Relaxation rate of a birth–death process with stimulated and spontaneous emission

A count n = 0, 1, 2, … rises by one at rate b(n) = 3(n + 1) (stimulated and spontaneous emission) and falls by one at rate d(n) = 2n + 0.5n(n − 1) (decay + pairwise competition). Bound the generator's gap Δ, with no cut-off on n.

Bounds are rounded outwards (lower ones down, upper ones up), and the constant B in Hardy's inequality is rounded up. Percentages come from the printed bounds.

For any observable f, the differences f(n+1) − f(n) decay under a tridiagonal matrix whose row n is −d(n), a(n) = b(n) + d(n+1), −b(n+1). Constants drop out, so its lowest level is Δ. A positive trial vector with successive ratios v(n) gives Chen's Barta-type bound Δ ≥ inf κ(n), κ = a(n) − d(n)/v(n−1) − b(n+1)v(n).
With v = 1, κ = n − 1, and runs −1, 0, 1, 2, 3, 4, …. Its least value is at n = 0, and gives no bound.

From π(n+1)/π(n) = b(n)/d(n+1), the equilibrium π runs 0.095, 0.143, 0.171, 0.171, 0.147, 0.110, 0.073, 0.044, 0.024, 0.012, 0.0055, 0.0024, …, with median 3. Hardy's inequality gives Δ ≥ 1/(4B), where B is the largest product of a tail's probability and the resistance Σ1/(πb) between it and the median. From the unrounded π, the largest on each side are 0.09513 × 5.321 for n ≤ 0 and 0.2729 × 0.9409 for n ≥ 5. So Δ ≥ 1/(4 × 0.507) ≥ 0.493.

To force κ ≥ x, take p(n) = b(n+1)v(n) from the pivots p(n) = a(n) − x − b(n)d(n)/p(n−1):
n | b | d | a | p at x = 1.8, rounded down | at 1.81, up
0 | 3 | 0 | 5 | 3.2 | 3.19
1 | 6 | 2 | 11 | 5.45 | 5.429
2 | 9 | 5 | 18 | 7.943 | 7.902
3 | 12 | 9 | 26 | 10.6 | 10.53
4 | 15 | 14 | 35 | 13.38 | 13.25
5 | 18 | 20 | 45 | 16.29 | 16.03
6 | 21 | 27 | 56 | 19.39 | 18.82
7 | 24 | 35 | 68 | 22.87 | 21.56
8 | 27 | 44 | 81 | 27.25 | 24.09
9 | 30 | 54 | 95 | 33.75 | 25.95
10 | 33 | 65 | 110 | – | 25.54
11 | 36 | 77 | 126 | – | 15.66
12 | 39 | 90 | 143 | – | −82.94
As p(9) ≥ b(10), continue with v = 1. Then κ(10 + j) − 1.8 ≥ j + 7.2 ≥ 0, so Δ ≥ 1.8. The pivot −82.94 shows that a finite block has a level at or below 1.81, so Δ ≤ 1.81.

The same two tests, with x optimized:
pivots kept | tail v | Δ ≥ | Δ ≤ | width over the best upper bound | seconds
2 | 1 | none | 3.42 | – | 0.02
5 | 1 | 1.34 | 2.15 | 45% | 0.02
7 | 1 | 1.714 | 1.92 | 11% | 0.02
10 | 1 | 1.8019 | 1.820 | 1.0% | 0.02
12 | 1 | 1.80649 | 1.8091 | 0.14% | 0.02
15 | 1 | 1.80706 | 1.80717 | 0.0061% | 0.02
17 | 1 | 1.80708 | 1.80709 | <0.001% | 0.02

So 1.80708 ≤ Δ ≤ 1.80709, a width of under 0.001% of the upper bound. Hardy reaches 27% of that bound. The test function n has ⟨b⟩/Var n ≈ 12.9/5.06, about 1.41 times that bound (uncertified).